The third electron miniband of a CdZnSe/ZnSe superlattice with six layers in 20.5 nm

At zero in-plane momentum, an electron's envelope u(z) has H = −(d/dz) p (d/dz) + V, with p = (38.1/m) meV nm² for a relative mass m. These model layers repeat without end:

layer | material | d (nm) | V (meV) | m
1 | ZnSe | 0.5 | 250 | 0.16
2 | Cd0.3Zn0.7Se | 4 | 0 | 0.14
3 | ZnSe | 2.5 | 250 | 0.16
4 | Cd0.3Zn0.7Se | 6 | 0 | 0.14
5 | ZnSe | 1.5 | 250 | 0.16
6 | Cd0.3Zn0.7Se | 6 | 0 | 0.14

Enclose miniband 3 for all Bloch vectors, in meV.

All bounds are rounded outwards (lower ones down, upper ones up). Widths, gaps and percentages come from the printed bounds.

A free (Neumann) cut lets u jump, so it can only lower the levels. A hard (Dirichlet) one forces u = 0, and can only raise them. Neither leaves any dependence on the Bloch vector. Cutting all six interfaces leaves boxes with levels V + p(jπ/d)², from j = 0 if free and j = 1 if hard. Here p ≈ 238.13, 272, 238.13, 272, 238.13, 272 and pπ²/d² ≈ 9401, 168, 376, 74.6, 1045, 74.6. Rounded outwards, the free levels start 0, 0, 0, 74 and the hard ones 75, 75, 168, 299.

Cutting through the middles of layers 1, 3 and 5 leaves three wells.

between layers | lowest free levels ≥ | lowest hard levels ≤
1 and 3 | 39.4, 200.2 | 97.7, 385.9
3 and 5 | 32.8, 129.0 | 45.6, 181.7
5 and 1 | 22.0, 111.0 | 54.9, 219.5

Sorted, these put miniband 3 in [39.4, 97.7] and miniband 4 above 111.0, which proves a gap between them.

Each level is certified by a count. A layer's solution with end values u and w gives ⟨H − E⟩ = a(u² + w²) − 2buw, where q = √(|E − V|/p), a = pq cot qd and b = pq/sin qd (hyperbolic if E < V). Adding these forms gives an exact Schur complement, a cyclic matrix in which neighbouring interfaces couple by −b (the last by +b if u is antiperiodic). So the levels below E number Σ ⌊qd/π⌋, over layers with E > V, plus that matrix's negative pivots (Wittrick–Williams).

By Floquet theory the bottom of miniband 3 is the third periodic level. At E = 68.3, with p and q unrounded in the later columns:

layer | E − V | q | qd | a | b
1 | −181.7 | 0.8735 | 0.437 | 506.16 | 461.44
2 | 68.3 | 0.5010 | 2.004 | −63.04 | 150.20
3 | −181.7 | 0.8735 | 2.184 | 213.35 | 47.45
4 | 68.3 | 0.5010 | 3.006 | −997.98 | 1007.25
5 | −181.7 | 0.8735 | 1.310 | 240.65 | 121.02
6 | 68.3 | 0.5010 | 3.006 | −997.98 | 1007.25

From the interface before layer 1, the diagonal is −491.82, 443.12, 150.31, −784.63, −757.33, −757.33 and the corner entry −1007.25. These rounded entries have pivots −492, 876, 125, −803, 507, 2.3, of the same signs as the exact ones, so the count is 0 + 2 = 2 and the bottom is above 68.3.

The top of miniband 3 is the third antiperiodic level. At E = 70.7:

layer | E − V | q | qd | a | b
1 | −179.3 | 0.8677 | 0.434 | 505.76 | 461.63
2 | 70.7 | 0.5097 | 2.039 | −70.11 | 155.42
3 | −179.3 | 0.8677 | 2.169 | 212.10 | 47.84
4 | 70.7 | 0.5097 | 3.058 | −1659.00 | 1664.79
5 | −179.3 | 0.8677 | 1.302 | 239.67 | 121.44
6 | 70.7 | 0.5097 | 3.058 | −1659.00 | 1664.79

From the interface before layer 1, the diagonal is −1153.24, 435.65, 141.99, −1446.90, −1419.33, −1419.33 and the corner entry 1664.79. These rounded entries have pivots −1153, 620, 103, −1469, 467, −0.58, of the same signs as the exact ones, so the count is 0 + 3 = 3 and the top is below 70.7.

Bisecting on the same count gives the levels for each choice of cut:

cut at | bottom ≥ | top ≤ | excess over the last row's width | time
every interface | 0 | 168 | 7141% | –
every barrier | 39.4 | 97.7 | 2413% | 0.5 s
middle of layer 1 only | 43.0 | 90.1 | 1930% | 0.1 s on average
middle of layer 2 only | 67.1 | 128.4 | 2542% | –
middle of layer 3 only | 66.34 | 72.67 | 173% | –
middle of layer 4 only | 40.5 | 132.8 | 3878% | –
middle of layer 5 only | 65.97 | 72.74 | 192% | –
middle of layer 6 only | 45.2 | 130.0 | 3555% | –
no cut | 68.37 | 70.69 | – | 94 ms

The free cut in layer 1 loses about 25 at the bottom. Adding γu² just after it and subtracting γu² just before it changes nothing in the uncut crystal, but makes the bound 60.56 at γ = 120, 68.37 at γ = 240 and 58.52 at γ = 480 meV nm. These γ are chosen from the uncut crystal's edge state, as about half, once and twice its p(du/dz)/u ≈ 241 there.

With no cut, the bottom is also at most 68.38 and the top at least 70.68, so the width lies in [2.30, 2.32]. Miniband 2 ends in [40.44, 40.45], so the gap below lies in [27.92, 27.94]. Miniband 4 starts in [134.11, 134.12], so the gap above lies in [63.42, 63.44].